The order of the low levels of Li₂H₂⁶⁺ (60° rhombus, R = 2 bohr)

Two electrons move in the continuum around fixed nuclei: Li(1), H(1), Li(2) and H(2) go round a rhombus of side R, whose angle at Li(1) is 60°, where R = 2. In atomic units Ĥ = h₁ + h₂ + 1/r₁₂, with h = −∇²/2 − 3/r_Li(1) − 1/r_H(1) − 3/r_Li(2) − 1/r_H(2). Energies omit the nuclear repulsion, 1/2 + 4·3/2 + 9/3.464 ≈ 9.098. The point group is D2h, with Li(1) at (1.73, 0, 0), H(1) at (0, 1.00, 0), Li(2) at (−1.73, 0, 0) and H(2) at (0, −1.00, 0). Levels are numbered 1¹Ag, 2¹Ag, … in each sector. How much of their order can be proved?

Bounds are rounded outwards (lower ones down, upper ones up). Gaps come from the printed numbers.

The states of h below −1.37 are counted by the eigenvalues above 1 of its Birman–Schwinger kernel. Expanding that in 2024 Sturmians, with a bound on the rest, shows that eigenvalue number 33 is at most 0.984, so there are only 32: 8×ag + 6×b₃u + 5×b₂u + 4×b₁u + 3×b₁g + 3×b₂g + 2×b₃g + au. Gaussian orbitals |i⟩ approximate those, and b₁u + 2×ag + b₂u + b₁g + b₂g + 2×b₃u more allow for correlation. Bounds on their residuals prove h ≥ Σ eᵢ|i⟩⟨i| − 1.37(1 − P), where P projects on all 40. These are the main ones used below, with their radius about the centre of charge, their mean inverse distance from each kind of centre (which shows where they sit) and their e:

orbital | √⟨r²⟩ | ⟨1/r_Li(1)⟩ | ⟨1/r_H(1)⟩ | e
1ag | 1.78 | 1.63 | 0.51 | −6.394
1b₃u | 1.79 | 1.64 | 0.51 | −6.384
2ag | 1.24 | 0.62 | 0.94 | −4.109
1b₂u | 1.59 | 0.51 | 0.91 | −3.495
1b₁u | 1.8 | 0.53 | 0.56 | −3.107
2b₃u | 1.7 | 0.71 | 0.63 | −2.878
1b₁g | 2.1 | 0.59 | 0.52 | −2.857

Without repulsion a configuration has its bare energy, the sum of its e. A state with an electron outside P is only known to lie above −6.394 − 1.37 = −7.764, a ceiling on every bound from these orbitals. Bazley's projection restores part of the repulsion: by Cauchy–Schwarz, 1/r₁₂ is at least the operator that is (Q r₁₂ Q)⁻¹ on a set Q of configurations and 0 elsewhere, so that replacement lowers every level. Here Q holds all 1600 products, and the true Ĥ in the same space gives upper bounds (46 s). Each gap is relative to the level's distance below the one-electron ion at −6.386.

level | leading configuration (uncertified) | its bare energy | lower | upper | gap
1¹Ag | (1ag)² 50% | −6.394 − 6.394 = −12.788 | −12.483 | −12.466 | 0.28%
1³B₃u | 1ag 1b₃u over 99% | −6.394 − 6.384 = −12.778 | −12.483 | −12.466 | 0.28%
2¹Ag | (1b₃u)² 48% | −6.384 − 6.384 = −12.768 | −11.235 | −11.059 | 3.8%
1¹B₃u | 1ag 1b₃u 95% | −6.394 − 6.384 = −12.778 | −11.235 | −11.059 | 3.8%
1³Ag | 1ag 2ag 98% | −6.394 − 4.109 = −10.503 | −9.985 | −9.967 | 0.50%
2³B₃u | 1b₃u 2ag 98% | −6.384 − 4.109 = −10.493 | −9.973 | −9.955 | 0.50%
3¹Ag | 1ag 2ag 93% | −6.394 − 4.109 = −10.503 | −9.930 | −9.891 | 1.1%
2¹B₃u | 1b₃u 2ag 93% | −6.384 − 4.109 = −10.493 | −9.927 | −9.890 | 1.1%
1³B₂u | 1ag 1b₂u 95% | −6.394 − 3.495 = −9.889 | −9.428 | −9.409 | 0.63%
1¹B₂u | 1ag 1b₂u 94% | −6.394 − 3.495 = −9.889 | −9.418 | −9.396 | 0.73%
1³B₁g | 1b₃u 1b₂u 95% | −6.384 − 3.495 = −9.879 | −9.417 | −9.398 | 0.63%
1¹B₁g | 1b₃u 1b₂u 94% | −6.384 − 3.495 = −9.879 | −9.414 | −9.393 | 0.70%
1³B₁u | 1ag 1b₁u 84% | −6.394 − 3.107 = −9.501 | −9.083 | −9.069 | 0.52%
1¹B₁u | 1ag 1b₁u 82% | −6.394 − 3.107 = −9.501 | −9.074 | −9.059 | 0.56%
1³B₂g | 1b₃u 1b₁u 83% | −6.384 − 3.107 = −9.491 | −9.073 | −9.059 | 0.52%
1¹B₂g | 1b₃u 1b₁u 80% | −6.384 − 3.107 = −9.491 | −9.073 | −9.058 | 0.56%
2³B₁g | 1ag 1b₁g 84% | −6.394 − 2.857 = −9.251 | −8.778 | −8.757 | 0.89%
2³B₂u | 1b₃u 1b₁g 84% | −6.384 − 2.857 = −9.241 | −8.772 | −8.751 | 0.89%
2¹B₁g | 1ag 1b₁g 78% | −6.394 − 2.857 = −9.251 | −8.758 | −8.731 | 1.2%
2¹B₂u | 1b₃u 1b₁g 78% | −6.384 − 2.857 = −9.241 | −8.751 | −8.724 | 1.2%
3³B₃u | 1ag 2b₃u 82% | −6.394 − 2.878 = −9.272 | −8.736 | −8.711 | 1.1%
2³Ag | 1b₃u 2b₃u 65% | −6.384 − 2.878 = −9.262 | −8.733 | −8.709 | 1.0%

The same calculation puts every other level at −8.704 or above, so exactly 11·1 + 11·3 = 44 states lie lower, counting each level's spin and spatial degeneracy. The proved order is {1¹Ag, 1³B₃u} < {2¹Ag, 1¹B₃u} < {1³Ag, 2³B₃u} < {3¹Ag, 2¹B₃u} < {1³B₂u, 1¹B₂u, 1³B₁g, 1¹B₁g} < {1³B₁u, 1¹B₁u, 1³B₂g, 1¹B₂g} < {2³B₁g, 2³B₂u, 2¹B₁g, 2¹B₂u, 3³B₃u, 2³Ag}, with chains of overlapping enclosures in braces. Within braces, 2³B₁g lies below 2¹B₂u, 3³B₃u and 2³Ag; 2³B₂u lies below 3³B₃u and 2³Ag. Repulsion puts 2³B₂u below 3³B₃u, although 1b₃u 1b₁g starts 0.031 above 1ag 2b₃u.

Separate Temple–Lehmann bounds with correlated Gaussians narrow 1¹Ag to [−12.4663412, −12.4663286], 1³B₃u to [−12.46623960, −12.46623265], 2¹Ag to [−11.07328, −11.07306], 1¹B₃u to [−11.0734222, −11.0733244] and 3¹Ag to [−9.89580, −9.89510]. That sharpens the order to 1¹Ag < 1³B₃u < 1¹B₃u < 2¹Ag < {1³Ag, 2³B₃u} < {2¹B₃u, 3¹Ag} < {1³B₂u, 1¹B₂u, 1³B₁g, 1¹B₁g} < {1³B₁u, 1¹B₁u, 1³B₂g, 1¹B₂g} < {2³B₁g, 2³B₂u, 2¹B₁g, 2¹B₂u, 3³B₃u, 2³Ag}. Within braces, 2³B₁g lies below 2¹B₂u, 3³B₃u and 2³Ag; 2³B₂u lies below 3³B₃u and 2³Ag.

Where one configuration makes up at least half of both a triplet and a singlet of the same symmetry, the best of these enclosures test Hund's rule. The means are those of the pure configuration in each spin:

configuration | levels | ⟨r₁₂⟩ | ⟨1/r₁₂⟩ | singlet − triplet | lower level
1ag 1b₃u | 1³B₃u, 1¹B₃u | 3.44, 0.738 | 0.297, 1.86 | [1.39281045, 1.39291520] | triplet
1ag 2ag | 1³Ag, 3¹Ag | 2.07, 2.02 | 0.547, 0.629 | [0.07120, 0.08990] | triplet
1b₃u 2ag | 2³B₃u, 2¹B₃u | 2.09, 2.02 | 0.549, 0.621 | [0.028, 0.083] | triplet
1ag 1b₂u | 1³B₂u, 1¹B₂u | 2.28, 2.24 | 0.503, 0.532 | [−0.009, 0.032] | undecided
1b₃u 1b₂u | 1³B₁g, 1¹B₁g | 2.27, 2.26 | 0.504, 0.526 | [−0.016, 0.024] | undecided
1ag 1b₁u | 1³B₁u, 1¹B₁u | 2.41, 2.35 | 0.507, 0.553 | [−0.005, 0.024] | undecided
1b₃u 1b₁u | 1³B₂g, 1¹B₂g | 2.39, 2.37 | 0.510, 0.549 | [−0.014, 0.015] | undecided
1ag 1b₁g | 2³B₁g, 2¹B₁g | 2.50, 2.46 | 0.537, 0.608 | [−0.001, 0.047] | undecided
1b₃u 1b₁g | 2³B₂u, 2¹B₂u | 2.53, 2.44 | 0.535, 0.610 | [0.000, 0.048] | undecided